Moment hierarchy for the spin-2 Heisenberg model on the breathing kagome lattice, J = (1, 0.4)

Spins 2 sit on the infinite breathing kagome lattice. Its 2D cell has three sites (A1 to A3), and A2(1,−1) is A2 shifted by (1,−1) cells. Each cell's six bonds form two symmetry classes:
class 1, J₁ = 1: A1–A2, A1–A3, A2–A3 (making triangles)
class 2, J₂ = 0.4: A1–A2(1,−1), A1–A3(0,−1), A2–A3(−1,0) (making triangles)
H = Σ J Sᵢ·Sⱼ counts each bond once, with ħ = 1. Bound the ground-state energy per site, e.

Bounds and proved ranges are rounded outwards (lower ends down, upper ends up), and a tiny safety margin can shift even round values. Gaps and percentages come from the printed numbers.

Let c₁, c₂ be the means of ⟨S·S⟩ over each class. Then e = c₁ + 0.4 c₂. Adding angular momenta shows 3c₂ ≥ −9 on a triangle (A1, A3(0,−1), A2(1,−1)) and 3c₁ ≥ −9 on a triangle (A1, A2, A3). Multiplying by 2/15 and 1/3 and summing gives e ≥ −4.2000.

Any state bounds e from above. These repeat a unit along the given cell vectors, perhaps with commuting or disjoint gates on top, so that interval arithmetic can evaluate them on the infinite lattice.
optimized unit | repeated by | e ≤
three unentangled spins | (1,0) (0,1) | −2.8 + 10⁻⁶
three spins with 6 commuting gates exp(−iθSᶻSᶻ), one a bond, in local axes | (1,0) (0,1) | −3.2258
two 6-site clusters | (2,−4) (1,0) | −3.3029
one 6-site cluster joined by two 2-site gates | (1,0) (1,−2) | −3.3406

The matrix ⟨P†Q⟩ over any list of operators is positive semidefinite in every state. A ground state averaged over symmetries keeps its energy, so entries can be equated under translations and 6 point operations, and many vanish or coincide by spin symmetries and time reversal. Optimizing over the remaining entries, or moments, is a semidefinite program, whose dual certificate is verified in interval arithmetic. The list is centred on A1, with 1 included, and reach is the sum of an operator's sites' distances from the centre, in bonds. For example, with A1, A2, A3(0,−1) as sites 0 to 2, the matrix's real part, summed over components, includes
P \ Q | S₀ | S₁ | S₂ | iS₀×S₁ | iS₀×S₂
S₀ | 6 | c₁ | c₂ | −c₁ | −c₂
S₁ | c₁ | 6 | ⟨S₁·S₂⟩ | c₁ | 0
S₂ | c₂ | ⟨S₁·S₂⟩ | 6 | 0 | c₂
iS₀×S₁ | −c₁ | c₁ | 0 | 36 − c₁ − ⟨(S₀·S₁)²⟩ | 6⟨S₁·S₂⟩ − Re⟨(S₀·S₁)(S₀·S₂)⟩
iS₀×S₂ | −c₂ | 0 | c₂ | 6⟨S₁·S₂⟩ − Re⟨(S₀·S₁)(S₀·S₂)⟩ | 36 − c₂ − ⟨(S₀·S₂)²⟩

rung | operators added (how many) | moments | e ≥ | relative gap to −3.3406 | uncertified c₁, c₂ | seconds
1 | Sᵢ to reach 1 (5) | 4 | −4.2001 | 26% | −3.00, −3.00 | <0.1
2 | Sᵢ to reach 5 (67) | 70 | −4.2001 | 26% | −3.00, −3.00 | <0.1
3 | Sᵢ·Sⱼ on bonds to reach 5 (34) | 139 | −4.2001 | 26% | −3.00, −3.00 | <0.1
4 | Sᵢ×Sⱼ on bonds to reach 6 (44) | 301 | −3.7103 | 11% | −2.79, −2.30 | 0.2
5 | rank-2 SᵢSⱼ on bonds to reach 5 (34) | 301 | −3.7103 | 11% | −2.79, −2.30 | 0.2
6 | products of spins two steps apart to reach 3 (60) | 770 | −3.6958 | 11% | −2.79, −2.27 | 0.5
7 | three-spin products to reach 3 (56) | 1399 | −3.5867 | 7.4% | −2.75, −2.10 | 2
8 | Sᵢ·Sⱼ on bonds to reach 8 (76); Sᵢ×Sⱼ on bonds to reach 14 (228); rank-2 SᵢSⱼ on bonds to reach 8 (76); products of spins two steps apart to reach 6 (264); three-spin products to reach 6 (168) | 6934 | −3.5817 | 7.2% | −2.75, −2.09 | 190
Rank 2 is the symmetric traceless part of the tensor product, and pairs two steps apart get all three products. Three-spin products live on connected triples, as Sᵢ(Sⱼ·Sₖ) and Sᵢ·(Sⱼ×Sₖ).

Starting from rung 7's −3.5867, each group of operators is either dropped or extended by one shell, and the extensions' gains were used to choose rung 8:
operators | e ≥ if dropped | next reach (how many) | moments | e ≥ if extended
Sᵢ | −3.5967 | 6 (95) | 1646 | −3.5866
Sᵢ·Sⱼ on bonds | −3.6083 | 6 (44) | 1441 | −3.5867
Sᵢ×Sⱼ on bonds | −3.6413 | 7 (64) | 1595 | −3.5847
rank-2 SᵢSⱼ on bonds | −3.5867 | 6 (44) | 1441 | −3.5867
products of spins two steps apart | −3.5916 | 4 (114) | 1746 | −3.5865
three-spin products | −3.6958 | 4 (88) | 1891 | −3.5863
Dropping three-spin products costs most, 0.1091 or 44% of that rung's gap. Of the extensions that were run, that of Sᵢ×Sⱼ on bonds gains most, 0.002 or 0.81% of that rung's gap.

Rung 8 raises the −4.2000 worked out above to −3.5817, with a separate certificate that isn't printed. So −3.5817 ≤ e ≤ −3.3406, which is 0.5406 to 0.7817 below the unentangled state's −2.8. Minimizing and maximizing a mean under rung 7 and e ≤ −3.3406 bounds it too.
symmetry-averaged mean | rung 8, uncertified | best trial state | proved range
c₁ | −2.746 | −2.655 | −2.965 to −2.275
c₂ | −2.089 | −1.715 | −2.663 to −0.940
S·S on A1–A2(1,0) (2 steps) | 1.005 | not run | −2.009 to 3.805
S·S on A1–A1(0,1) (2 steps) | 0.816 | not run | −2.008 to 3.797
S·S on A1–A1(1,0) (3 steps) | −1.073 | not run | −4.611 to 3.925
S·S on A1–A2(−1,0) (3 steps) | 0.077 | not run | −2.388 to 2.402
S·S on A1–A1(1,1) (4 steps) | −0.374 | not run | not run

At other values of J₂, rung 7 and a state with commuting gates, its repeating unit and angles chosen afresh for each row, give these bounds, beside the rung's uncertified means:
J₂ | e ≥ | e ≤ | relative gap | c₁ | c₂ | S·S on A1–A2(1,0)
−0.2 | −3.3770 | −3.1725 | 6.4% | −2.76 | 3.09 | −1.56
0 | −3.0001 | −2.5065 | 20% | −3.00 | −0.0003 | 0.0002
0.2 | −3.2038 | −2.8441 | 13% | −2.87 | −1.66 | 0.76
0.6 | −4.0279 | −3.6376 | 11% | −2.65 | −2.30 | 0.97
0.8 | −4.4998 | −4.0695 | 11% | −2.57 | −2.41 | 0.99
1.2 | −5.4967 | −4.9716 | 11% | −2.43 | −2.56 | 0.99